Stark shift of methoxyacetonitrile at 15 kV/cm

Treat methoxyacetonitrile (SMILES COCC#N), with the dihedral C–C–O–C near 70°, as a rigid rotor with principal axes a, b and c, ignoring nuclear spin and any torsion or inversion (whose tunnelling can average away a component of a real dipole). Its calculated dipole (B3LYP/def2-SVPD) is 2.7 D along the a axis, 1.17 D along the b axis and 1.48 D along the c axis. With no angular momentum about the field, a state is a function of the field's direction n = (x, y, z) in the frame (a, b, c). In GHz, with its rounded rotational constants, a coupling of 0.5034 per D·kV/cm and L = −i n×∇ on the unit sphere,

H = 12.2 L_x² + 3.32 L_y² + 2.82 L_z² − 20.4x − 8.8y − 11.2z.

Bound its lowest eigenvalue E, and how well 15 kV/cm orients the dipole. All claims are about this model, not about experiment.

Bounds, including derived ones and any figure marked "at least", are rounded outwards (lower ones down, upper ones up), and the field term's minimum is rounded down. Gaps and percentages come from the printed bounds.

The field term alone gives E ≥ −24.8806. To use the kinetic energy, take Barta's bound E ≥ min Hψ/ψ with ψ = exp(k·n). The linear part of this local energy is (6.14k_x − 20.4)x + (15.02k_y − 8.8)y + (15.52k_z − 11.2)z, and the rest is −12.2(n×k)_x² − 3.32(n×k)_y² − 2.82(n×k)_z². Cancelling the linear part, with k ≈ (3.32, 0.586, 0.722), proves E ≥ −44.9, worse than before. The better choice k = (1.33, 0.346, 0.437) has

Hψ/ψ ≈ −12.234x − 3.603y − 4.418z − 0.972x² + 2.595xy + 3.859xz − 7.318y² + 3.689yz − 7.333z².

Add 9.21(x² + y² + z² − 1), which is zero, and complete the squares:

8.238(x + 0.1575y + 0.2342z − 0.7425)² + 1.687(y + 0.913z − 0.4966)² + 0.01804(z − 0.6118)² − 14.175.

Done in exact fractions, this gives E ≥ −14.18.

From above, k = (1.65, 0.4, 0.5) has |⟨n⟩| = coth 2|k| − 1/(2|k|) = 0.7191818, with |k| = 1.769887, and energy (0.7191818/1.769887)(3.07·1.65² + 7.51·0.4² + 7.76·0.5² − 20.4·1.65 − 8.8·0.4 − 11.2·0.5). Hence E ≤ −12.710.

For a convergent ladder, keep the spherical harmonics up to J, and within the rest replace the field term by its minimum, about −24.8806. That lowers H and leaves only shell J + 1 coupled; higher shells lie above 2.82(J + 2)(J + 3) − 24.8806. At J = 0 the coupled levels solve E = −20.4²/[3(−18.74 − E)] − 8.8²/[3(−9.86 − E)] − 11.2²/[3(−9.36 − E)], and the bound is the least of all these.

J | lower | Ritz (upper) | gap/|E| | time
0 | −26 | 0 | 203% | 5 ms
1 | −16.6 | −10.7 | 46% | 4 ms
2 | −12.92 | −12.61 | 2.4% | 4 ms
3 | −12.7819 | −12.7743 | 0.059% | 6 ms
4 | −12.779741 | −12.779643 | 0.00077% | 8 ms
5 | −12.779722 | −12.779720 | 1.6×10⁻⁵% | 9 ms

So the exponentials miss E by 11% from below and 0.55% from above, and the ladder passes them at J = 2 and J = 3. Second-order perturbation theory, −(20.4²/6.14 + 8.8²/15.02 + 11.2²/15.52)/3 = −27.0, is too low by at least 14. Harmonic libration about the field, with quanta 12.45 and 17.33, gives half their sum less 24.8806, or −9.99, too high by at least 2.7. Taken alone, the dipole along a gives [−10.814, −10.813], the dipole along b gives [−1.6060, −1.6059] and the dipole along c gives [−2.4409, −2.4408]; their sum is too low by at least 2.0.

E is concave in the field, and its slope against the relative field is −√(20.4² + 8.8² + 11.2²)⟨cos⟩, for the angle between dipole and field. At 14.85 and 15.15 kV/cm it is at least −12.60498 and −12.95483, against at most −12.77972 midway. So (−12.60498 + 12.77972)/0.01 ≤ √(20.4² + 8.8² + 11.2²)⟨cos⟩ ≤ (−12.77972 + 12.95483)/0.01, and for methoxyacetonitrile ⟨cos⟩ lies in [0.7023, 0.7039]. The last Ritz state has ⟨n⟩ = (0.668, 0.171, 0.211), uncertified, for a dipole along (0.82, 0.354, 0.45). The next eigenvalue of this H, 6.14 above E without a field, lies in [2.959634, 2.959672] by the last row's matrices, which is 15.7393 to 15.7394 above it.

Gaps and ratios use the printed bounds unless stated. Intermediate decimals and uncertified values are each rounded from full precision. The comparisons with E use the table's best bounds, which are tighter than the worked exponentials'.